Is there a gap in a qubit chain with the move 1001 ↔ 1100?

Each site of an infinite chain has the states |0⟩, |1⟩, and H = Σhᵢ, where hᵢ acts on 4 consecutive sites as 3P₁ + P₂, with orthogonal projectors on
P₁: 2|1001⟩ + 3|1100⟩
P₂: the span of |0100⟩, |1011⟩, |1110⟩
Bound Δ, the infimum of the positive spectrum over all finite defects and domain walls between zero-energy states.

All bounds are rounded outwards (lower ones down, upper ones up). The percentage width comes from the printed bounds, as does the percentage after “at least”, which is rounded down.

The moves conserve the count N(1). Up to period 3, the repeating patterns on which no term acts are 0, 1 and 01.

Upper bounds. H maps a finite defect in such patterns only to other shapes and positions of it, and any positive level among these is at least Δ (z is the Bloch phase per step, tried at ±1). A search of hundreds of defects for low levels gave these examples:
- …111 00 111… only hops, in steps of 1. On it 13H = 52 + 18z + 18z⁻¹. At z = −1 this is 16/13.
- …000 1 000… cannot move. On it H = 1.
- …000 10 0101… and …000 1100 0101… form a closed class, which stays in place. On it 13H = [[25,18], [18,27]]. Here the lowest level is (26 − 5√13)/13 ≤ 0.613250.

On 5 sites, h₁+h₂ splits the strings on which it acts into connected classes:
00100 (and 9 more with this spectrum): 1
01001 01100: [[25,18], [18,27]]/13, characteristic polynomial 13x² − 52x + 27, eigenvalues (26 − 5√13)/13, (26 + 5√13)/13
10010 11000: [[12,18], [18,27]]/13, eigenvalues 0, 3
10011 11001 11100: [[12,18,0], [18,39,18], [0,18,40]]/13, characteristic polynomial 169x³ − 1183x² + 1860x − 144, eigenvalues 0.0816, 2.22, 4.69

On 7 sites, h₁+h₂+h₃+h₄ has these lowest classes:
0000100 (and 41 more with this spectrum): 1
0001001 0001100 (and 4 more with this spectrum): [[25,18], [18,27]]/13, characteristic polynomial 13x² − 52x + 27, eigenvalues (26 − 5√13)/13, (26 + 5√13)/13
0010011 0011001 0011100 (and 1 more with this spectrum): [[25,18,0], [18,39,18], [0,18,40]]/13, characteristic polynomial 169x³ − 1352x² + 2887x − 1380, eigenvalues 0.671, 2.54, 4.79
0100111 0110011 0111001 0111100 (and 1 more with this spectrum): [[25,18,0,0], [18,39,18,0], [0,18,52,18], [0,0,18,40]]/13, eigenvalues 0.686, 2.04, 3.63, 5.65
1001001 1001100 1100001 1100100 1110000: [[37,18,18,0,0], [18,39,0,18,0], [18,0,27,0,0], [0,18,0,52,18], [0,0,0,18,40]]/13, eigenvalues 0.526, 1.65, 2.75, 4.34, …
1001101 1100101 1110001: [[12,18,0], [18,39,18], [0,18,40]]/13, characteristic polynomial 169x³ − 1183x² + 1860x − 144, eigenvalues 0.0816, 2.22, 4.69
1001111 1100111 1110011 1111001 1111100: [[12,18,0,0,0], [18,39,18,0,0], [0,18,52,18,0], [0,0,18,52,18], [0,0,0,18,40]]/13, eigenvalues 0.0980, 1.64, 2.79, 4.40, …

A short certificate, checked exactly, is M = 0.16{h₁,h₂} + 0.1{h₂,h₃} + 0.2{h₃,h₄} + 0.54{h₄,h₅} + 0.1{h₁,h₃} + 0.4{h₂,h₄} + 0.5{h₃,h₅} + 0.3{h₁,h₄} + 0.7{h₂,h₅} + {h₁,h₅} + ΣᵢΣ_P aᵢ(P) g(P) Pᵢ ≥ 0, where h = Σg(P) P:
projector | g | a₁, a₂, a₃, a₄, a₅ | g − Σa
P₁ | 3 | 0.3, 0.65, 0.25, 0.4, 1.03 | 0.37
P₂ | 1 | 0.12, 0.05, 0.1, 0.3, 0.06 | 0.37
The anticommutators have total weight 1 at each distance up to 4, as in H², and farther terms commute and have products ≥ 0. So the translates of M add up to at most H² − 0.37H, and Δ ≥ 0.37.

Lower bounds. Let εₘ be the least nonzero level of m consecutive terms with open ends. Terms more than 3 apart commute, so their products are ≥ 0, and ‖h‖ ≤ 3. Squaring the block and adding its translates, as Knabe did, then gives Δ ≥ (mεₘ − 3² × 3)/(m − 3), which no length below makes positive. More flexibly, a semidefinite program makes Σᵢⱼhᵢhⱼ/(m − |i − j|) − γΣhᵢ/m + Y⊗1 − 1⊗Y ≥ 0 on the block, where Y acts on the excited states of m − 1 terms, within each class of strings that they connect. Over all translates Y cancels and only distant products are missing, so H² ≥ γH and Δ ≥ γ.
m | largest matrix | εₘ ≥ | in the class of | unknowns in Y | γ | seconds
4 | 5 | 0.0816 | 1001101 | 59 | 0.312 | 0.3
5 | 9 | 0.0816 | 10011010 | 154 | 0.613249 | 0.8
6 | 14 | 0.0816 | 100110101 | – | not run | 0.1
7 | 20 | 0.0816 | 1001101010 | – | not run | 0.2
8 | 28 | 0.0816 | 10011010101 | – | not run | 0.4
9 | 48 | 0.0816 | 100110101010 | – | not run | 0.8

What mattered at m = 5. Each version of that inequality is limited by a worst block state (uncertified), whose products at distance 0, 1, … add up to about the best γ, in units of its energy. With Y = 0 it has 31, ≈0, ≈0, 69, ≈0% of its energy on successive terms (averaged over degenerate states), whereas Y forces equal shares.
version | % of its energy in the leading parts of h | products by distance | γ
Y = 0 | P₂: 69, P₁: 31 | 1.616, ≈0, ≈0, −2.217, ≈0 | none
no products beyond distance 3 | P₂: 80, P₁: 20 | 1.407, −0.547, ≈0, −0.547 | 0.312
full | P₂: 86, P₁: 14 | 1.279, −0.666, ≈0, ≈0, ≈0 | 0.613249

So 0.613249 ≤ Δ ≤ 0.613250, a width of under 0.001% of the upper bound. The level ε₉ ≤ 0.0817, with 73, 27, ≈0, ≈0, ≈0, ≈0, ≈0, ≈0, ≈0% of its energy on successive terms, lies at least 86% below Δ: the ends put it inside the bulk gap.